Gap of an XYZ ferromagnet at its factorizing field on the square–octagon lattice

Spins ½ sit on the square–octagon lattice (each site has 2 square bonds and 1 linking bond). H sums a term h over the bonds: P + (1/2)Q, where P projects on |↑↑⟩ − 2|↓↓⟩ and Q on the singlet. Bound the least nonzero level Δ in the limit of large tori.

All bounds are rounded outwards (lower ones down, upper ones up). The percentage width comes from the printed bounds.

In Pauli matrices, h = 3/8 − (13/40)XX′ + (3/40)YY′ + (1/8)ZZ′ − (3/20)(Z + Z′). The two uniform products of |↑⟩ ± (√2/2)|↓⟩ have zero energy, and overlap by 1/3 per site.

Upper bounds. Call one ground state's spin 0 and the orthogonal spin 1. Then h gives 01 the energy 13/20 and 11 the energy 1/5, with amplitude 3/20 for 01 ↔ 10 and −√2/5 for 01 ↔ 11. Waves of a few flips become orthogonal to both ground states on large tori. One flip spread evenly over all sites costs 3 × 4/5 = 12/5. The normalized uniform waves of one flip, two on square bonds and two on linking bonds have the matrix [[12/5,−2√2/5,−2/5], [−2√2/5,14/5,0], [−2/5,0,14/5]], whose lowest level gives Δ ≤ 1.88. The best one-flip Bloch wave found gives Δ ≤ 1.51. Allowing up to 5 moves away from one flip gains nothing in the first 3 digits.

Lower bounds come from H² ≥ γH. In H², products of disjoint bonds are ≥ 0, and adjacent ones obey {h,h′} ≥ −c(h + h′), with c set by the worse parity sector of three spins:
on ↓↑↑, ↑↓↑, ↑↑↓, ↓↓↓: h + h′ = [[9,−5,0,−8], [−5,10,−5,0], [0,−5,9,−8], [−8,0,−8,32]]/20, {h,h′} = [[40,−45,89,−168], [−45,50,−45,80], [89,−45,40,−168], [−168,80,−168,512]]/400, c = 49/180
Also (1/2)h ≤ h² ≤ h. So each bond is left with γ = 1/2 − 4 × 49/180 ≈ −0.59, which proves nothing.

Knabe's argument squares the star of bonds at each site, which counts each adjacent pair once and each h² twice. The star of 3 has gap ≥ 0.505 (a root of 50x³ − 250x² + 357x − 123). Then each bond is left with γ = 0.505 + 0.505 − 1, and Δ ≥ 0.01.
The squares of bonds have gap 9/10. Square each instead, correct the count of h², and pay c for the adjacent pairs left over. Then the weakest bonds, the linking ones, are left with γ = 1/2 − 4 × 49/180 ≈ −0.59, which proves nothing.

A semidefinite program instead splits H² − γH, sharing out its nearby products and each P and Q among clusters so that every cluster's operator is ≥ 0:
clusters added | shapes so far | unknown weights | Δ ≥ | seconds
three connected sites | 2 | 6 | fails (≈ −0.37) | 0.01
a site with its neighbours and all their mutual bonds | 3 | 12 | 0.294 | 0.03
loops of 4 and 8 sites | 5 | 26 | 0.776 | 0.6
all connected sets of 4 | 8 | 47 | 0.776 | 0.6
all connected sets of 5 | 15 | 133 | 0.839 | 0.9
Without the products of disjoint bonds, the last row would give 0.305.

So 0.839 ≤ Δ ≤ 1.51, a width of 44% of the upper bound.